The Ising ferromagnet in a field on the cubic net of linked octahedra, from its Lee–Yang zeros

The infinite cubic net of linked octahedra has sites A to F in each cell (r₁,r₂,r₃). The bonds are A–B, A–C, A–D, A–E, A–F(0,0,−1), B–C, B–D, B–E(0,−1,0), B–F, C–D(−1,0,0), C–E, C–F, D–E, D–F, E–F and their translates, where a bare letter means cell 0. Relative to all spins up, each bond of unlike spins has weight u = e^(−2βJ) = 3/5, and each down spin z = e^(−2βh) = 1/2. Bound p = lim (ln Z)/N per site.

Bounds are rounded outwards (lower ones down, upper ones up), and the table's gaps come from the printed numbers.

By Lee and Yang all zeros lie at z = e^(iθ), so p is the mean of g(x) = ½ ln(1/4 + (1/2)x) over x = 2 − 2cos θ in [0, 4], and g's derivatives alternate in sign. The cluster expansion p = Σ bₖzᵏ gives cₖ = ⟨cos kθ⟩ = −k bₖ, and then ⟨x⟩ = 2 − 2c₁, ⟨x²⟩ = 6 − 8c₁ + 2c₂, and so on.

A cell has six sites of coordination 5, 15 bonds, eight triangles and 15 four-rings. Expanding the density of down spins on Weitz's tree of self-avoiding walks gives:
b₁ = u⁵, so c₁ = −243/3125
b₂ = (5/2)u⁸ − 3u¹⁰, so c₂ ≈ −0.04770
b₃ = (4/3)u⁹ + 6u¹¹ − 21u¹³ + 14u¹⁵, so c₃ ≈ −0.04308
b₄ = 2u¹⁰ + (9/2)u¹² + 4u¹⁴ − (401/4)u¹⁶ + 168u¹⁸ − (157/2)u²⁰, so c₄ ≈ −0.04373
b₅ = u⁹ + 8u¹³ + 2u¹⁵ − 51u¹⁷ − 334u¹⁹ + 1245u²¹ − 1360u²³ + (2446/5)u²⁵, so c₅ ≈ −0.05222
b₆ = (1/6)u⁶ + 5u¹² − 11u¹⁴ + 52u¹⁶ − 109u¹⁸ − 331u²⁰ − (871/2)u²² + (13455/2)u²⁴ − 13812u²⁶ + 11182u²⁸ − (9805/3)u³⁰, so c₆ ≈ −0.06160
The next cₖ are about −0.0307, −0.0257, −0.0275.

For k = 0, 1, …, the moments mₖ = ⟨xᵏ⟩ begin 1, 6736/3125, then about 6.52668, 21.8465, 76.6397, 276.318. The means of (4 − x)xᵏ begin 5764/3125, then about 2.09540, 4.26017, 10.7465, 30.2408. These means, and the rules and series below, use the unrounded cₖ.

A Gauss, Radau or Lobatto rule replaces the spectrum by a few weighted nodes with the same moments up to order K, fixing none, one or both ends of x's range as nodes. The others are the roots of a polynomial that is orthogonal under the weight which vanishes at those ends. The rule integrates a Hermite interpolant of g, whose remainder has one sign, so rules with a node at 0 give lower bounds and the others upper bounds.
K = 1: Lobatto gives 0.4611 g(0) + 0.53888 g(4) ≈ −0.320 + 0.218, so p ≥ −0.102.
   Gauss gives g(2.156), so p ≤ 0.142.
K = 2: Radau gives 0.2881 g(0) + 0.7119 g(3.028) ≈ −0.200 + 0.202, so p ≥ 0.002.
   Radau gives 0.6440 g(1.136) + 0.3560 g(4) ≈ −0.0647 + 0.1443, so p ≤ 0.080.
K = 3: Lobatto gives 0.20346 g(0) + 0.5240 g(2.033) + 0.2725 g(4) ≈ −0.1410 + 0.0619 + 0.1105, so p ≥ 0.031.
   Gauss, from the roots of x² − 4.136x + 2.389, gives 0.4682 g(0.6941) + 0.5318 g(3.442) ≈ −0.1207 + 0.1804, so p ≤ 0.060.
K = 4: Radau, from the roots of x² − 5.033x + 5.104, gives 0.1532 g(0) + 0.4123 g(1.408) + 0.4345 g(3.625) ≈ −0.106 − 0.010 + 0.157, so p ≥ 0.041.
   Radau, from the roots of x² − 3.1424x + 1.2602, gives 0.3649 g(0.4719) + 0.4191 g(2.671) + 0.2160 g(4) ≈ −0.132 + 0.097 + 0.088, so p ≤ 0.053.

Gaps are relative to the last row's midpoint, p ≈ 0.0479.
K | p ≥ | p ≤ | gap/p
5 | 0.0451 | 0.0498 | 9.8%
6 | 0.0467 | 0.0487 | 4.2%
7 | 0.04738 | 0.04822 | 1.8%
8 | 0.04765 | 0.04802 | 0.77%
9 | 0.04777 | 0.04794 | 0.35%
These rules and 9 exact moments took 1 s. Up to K = 1 the lower rules don't beat the trivial p ≥ 0. The cluster expansion begins with about 0.03888 + 0.005963 + 0.001795 + 0.0006834 ≈ 0.04732. Over a range of z, until the bounds grow wide, K = 8 gives:
z | p ≥ | p ≤
1/10 | 0.008030 | 0.008031
1/4 | 0.021210 | 0.021212
1/2 | 0.04765 | 0.04802
3/4 | 0.079 | 0.092

The magnetization is M = ⟨(3/4)/(1/4 + (1/2)x)⟩. That function's derivatives have the opposite signs, so the K = 9 rules swap sides and give 0.8747 ≤ M ≤ 0.8780. Using only |cₖ| ≤ 1 beyond order 9 would leave a gap of 0.00036 in p, 2.1 times the one in the row K = 9.